A sum of squares for a cluster–Ising model on a tree of five sites

Each site has a spin ½ with Pauli matrices X, Y, Z, and a string is a product of these. Enclose the lowest eigenvalue E₀ of
  (a) H = −X₁Z₂ − Z₁X₂Z₃Z₄ − Z₂X₃ − 2Z₂X₄Z₅ − 2Z₄X₅ − 2Z₁Z₂ − 2Z₂Z₃ − 3Z₂Z₄ − 3Z₄Z₅
  (b) H = −4X₁Z₂ − 4Z₁X₂Z₃Z₄ − 4Z₂X₃ − 2Z₂X₄Z₅ − 2Z₄X₅ − X₁X₂ − X₂X₃ − 4X₂X₄ − 2X₄X₅

Bounds are rounded outwards (lower ones down, upper ones up). Unless stated otherwise, percentages come from the rounded numbers as printed.

(a) Giving each term its own lowest eigenvalue, E₀ ≥ −17. The aim is to write the energy as a constant plus squares A†A, whose means cannot be negative. H is unchanged by the site permutation (1 3). Average the ground state over the group that this generates, and write ≃ between operators that then have equal means. Then H ≃ −2X₁Z₂ − Z₁X₂Z₃Z₄ − 2Z₂X₄Z₅ − 2Z₄X₅ − 4Z₁Z₂ − 3Z₂Z₄ − 3Z₄Z₅. In A†A, two strings with real coefficients leave a cross term only if they commute, and a relative factor i reverses that. Take
  A₁ = 10Z₂X₄Z₅ + X₁Z₄ − 4X₃X₄Z₅ − 8Z₃X₄Z₅ − 2Z₁Y₂Z₃Y₄Z₅
    A₁² = 185 − 80Z₂X₃ − 160Z₂Z₃ − 40Z₁X₂Z₃Z₄ + 4Y₁Y₂Z₃X₄Z₅ + 16Z₁Y₂Y₃Z₄ ≃ 185 − 80X₁Z₂ − 160Z₁Z₂ − 40Z₁X₂Z₃Z₄ + 4Y₁Y₂Z₃X₄Z₅ + 16Y₁Y₂Z₃Z₄
  A₂ = 4Z₄ − 3Z₅ − 2X₅ − iZ₂Y₄Z₅
    A₂†A₂ = 30 − 24Z₄Z₅ − 16Z₄X₅ − 8Z₂X₄Z₅ + 4Z₂Y₄Y₅
  A₃ = 6Z₂ − 7Z₄ + 2iZ₂Y₄Z₅ − iZ₂X₄Y₅ + iZ₁X₂Y₃Z₄
    A₃†A₃ = 91 − 84Z₂Z₄ − 12Z₁Y₂Y₃Z₄ − 28Z₂X₄Z₅ − 14Z₂Y₄Y₅ + 4Z₄X₅ − 4Z₁Y₂Y₃X₄Z₅ − 2Z₁Y₂Y₃Y₄Y₅ ≃ 91 − 84Z₂Z₄ − 12Y₁Y₂Z₃Z₄ − 28Z₂X₄Z₅ − 14Z₂Y₄Y₅ + 4Z₄X₅ − 4Y₁Y₂Z₃X₄Z₅ − 2Y₁Y₂Z₃Y₄Y₅
Let W = 3A₁² + 15A₂†A₂ + 4A₃†A₃, and compare it with the energy term by term:
operator | coefficient in W | in 120H
X₁Z₂ | 3·(−80) = −240 | −240
Z₁X₂Z₃Z₄ | 3·(−40) = −120 | −120
Z₂X₄Z₅ | 15·(−8) + 4·(−28) = −232 | −240
Z₄X₅ | 15·(−16) + 4·4 = −224 | −240
Z₁Z₂ | 3·(−160) = −480 | −480
Z₂Z₄ | 4·(−84) = −336 | −360
Z₄Z₅ | 15·(−24) = −360 | −360
Y₁Y₂Z₃X₄Z₅ | 3·4 + 4·(−4) = −4 | 0
Y₁Y₂Z₃Z₄ | 3·16 + 4·(−12) = 0 | 0
Z₂Y₄Y₅ | 15·4 + 4·(−14) = 4 | 0
Y₁Y₂Z₃Y₄Y₅ | 4·(−2) = −8 | 0
1 | 3·185 + 15·30 + 4·91 = 1369 | 0
So 120H ≃ W − 1369 − 8Z₂X₄Z₅ − 16Z₄X₅ − 24Z₂Z₄ + 4Y₁Y₂Z₃X₄Z₅ − 4Z₂Y₄Y₅ + 8Y₁Y₂Z₃Y₄Y₅. As ⟨W⟩ ≥ 0 and no string's mean exceeds 1 in size, E₀ ≥ (−1369 − 8 − 16 − 24 − 4 − 4 − 8)/120 = −1433/120 ≥ −11.9417.

For an upper bound, take these blocks side by side (unnormalized, with Z = 1 on ↑):
  |↑⟩ − 4|↓⟩ on site 1, with ⟨X₁⟩ = −8/17, ⟨Z₁⟩ = −15/17
  |↓↑⟩ − 4|↓↓⟩ on sites 2 and 3, with ⟨Z₂⟩ = −1, ⟨X₂Z₃⟩ = 0, ⟨Z₂X₃⟩ = 8/17, ⟨Z₂Z₃⟩ = 15/17
  |↑↑⟩ + |↑↓⟩ − 2|↓↑⟩ + 6|↓↓⟩ on sites 4 and 5, with ⟨Z₄⟩ = −19/21, ⟨X₄Z₅⟩ = −8/21, ⟨Z₄X₅⟩ = 13/21, ⟨Z₄Z₅⟩ = 16/21
A term's mean is the product of its parts' means in the blocks. This gives ⟨H⟩ = −(−8/17)·(−1) − 8/17 − 2·(−1)·(−8/21) − 2·(13/21) − 2·(−15/17)·(−1) − 2·(15/17) − 3·(−1)·(−19/21) − 3·(16/21) = −195/17 ≤ −11.4705.

Hence −11.9417 ≤ E₀ ≤ −11.4705, a gap of 4.1% of the trial energy's depth below the spectrum's mean (at 0). Numerically (uncertified) E₀ ≈ −11.6330, so the lower bound has 66% of the slack. Of the unrounded lower bound's slack in the ground state, in shares rounded to add up, the squares in turn hold 14%, 12%, 11%, and the leftover terms 63%.

(b) Term by term, E₀ ≥ −24. Average as before. Then H ≃ −8X₁Z₂ − 4Z₁X₂Z₃Z₄ − 2Z₂X₄Z₅ − 2Z₄X₅ − 2X₁X₂ − 4X₂X₄ − 2X₄X₅. Take
  A₁ = 10Z₂X₄Z₅ − 3iZ₂Y₅ − 3iX₁Y₂X₄ − 3Z₂Y₄Y₅ − 6Z₁Y₂Z₃Y₄Z₅
    A₁†A₁ = 163 − 60X₄X₅ − 60X₁X₂Z₅ − 60Z₄X₅ − 120Z₁X₂Z₃Z₄ + 36Z₁X₂Z₃X₅
  A₂ = 1 − 5X₂X₃ − Z₅ − 2iY₂ − 2iX₁Y₂X₃ + 2X₃X₄ − iY₂X₃X₄Z₅
    A₂†A₂ = 40 − 10X₂X₃ − 2Z₅ + 4X₃X₄ + 10X₂X₃Z₅ − 20Z₂X₃ − 20X₁Z₂ − 20X₂X₄ − 10Z₂X₄Z₅ + 8X₁X₃ + 4X₁X₄Z₅ ≃ 40 − 10X₁X₂ − 2Z₅ + 4X₁X₄ + 10X₁X₂Z₅ − 40X₁Z₂ − 20X₂X₄ − 10Z₂X₄Z₅ + 8X₁X₃ + 4X₁X₄Z₅
  A₃ = 2 − X₁X₄ − X₁X₄Z₅ − Z₁X₂Z₃X₅
    A₃² = 7 − 4X₁X₄ − 4X₁X₄Z₅ − 4Z₁X₂Z₃X₅ + 2Z₅ + 2Y₁X₂Z₃X₄Y₅
Let W = A₁†A₁ + 6A₂†A₂ + 6A₃²:
operator | in W | in 30H
X₁Z₂ | 6·(−40) = −240 | −240
Z₁X₂Z₃Z₄ | −120 | −120
Z₂X₄Z₅ | 6·(−10) = −60 | −60
Z₄X₅ | −60 | −60
X₁X₂ | 6·(−10) = −60 | −60
X₂X₄ | 6·(−20) = −120 | −120
X₄X₅ | −60 | −60
X₁X₂Z₅ | −60 + 6·10 = 0 | 0
Z₁X₂Z₃X₅ | 36 + 6·(−4) = 12 | 0
Z₅ | 6·(−2) + 6·2 = 0 | 0
X₁X₄ | 6·4 + 6·(−4) = 0 | 0
X₁X₃ | 6·8 = 48 | 0
X₁X₄Z₅ | 6·4 + 6·(−4) = 0 | 0
Y₁X₂Z₃X₄Y₅ | 6·2 = 12 | 0
1 | 163 + 6·40 + 6·7 = 445 | 0
So 30H ≃ W − 445 − 12Z₁X₂Z₃X₅ − 48X₁X₃ − 12Y₁X₂Z₃X₄Y₅. Thus E₀ ≥ (−445 − 12 − 48 − 12)/30 = −517/30 ≥ −17.2334.

For an upper bound, start from the state with X₁Z₂ = Z₂X₃ = Z₁X₂Z₃Z₄ = Z₄X₅ = Z₂X₄Z₅ = 1. With c = cos θ and s = sin θ, U = exp(iθG/2) has U†PU = cP + i·sPG if P anticommutes with G. Apply U in turn for
  G = Y₂Z₅, c₁ = 40/41, s₁ = −9/41
  G = Y₄, c₂ = 40/41, s₂ = −9/41
Only products of the fixed strings have nonzero means in the starting state, so ⟨X₁Z₂⟩ = ⟨Z₂X₃⟩ = c₁ = 40/41, ⟨Z₁X₂Z₃Z₄⟩ = ⟨Z₂X₄Z₅⟩ = ⟨Z₄X₅⟩ = c₁c₂ = 1600/1681, ⟨X₁X₂⟩ = ⟨X₂X₃⟩ = 0, ⟨X₂X₄⟩ = −s₁c₂ = 360/1681, ⟨X₄X₅⟩ = −c₁s₂ = 360/1681. This gives ⟨H⟩ = −4·(40/41) − 4·(1600/1681) − 4·(40/41) − 2·(1600/1681) − 2·(1600/1681) − 4·(360/1681) − 2·(360/1681) ≤ −16.7043.

Hence −17.2334 ≤ E₀ ≤ −16.7043, a gap of 3.2% of the trial energy's depth below the spectrum's mean (at 0). Numerically E₀ ≈ −16.9798, so the upper bound has 52% of the slack. The squares hold 17%, 15%, 45%, and the leftover terms 23%.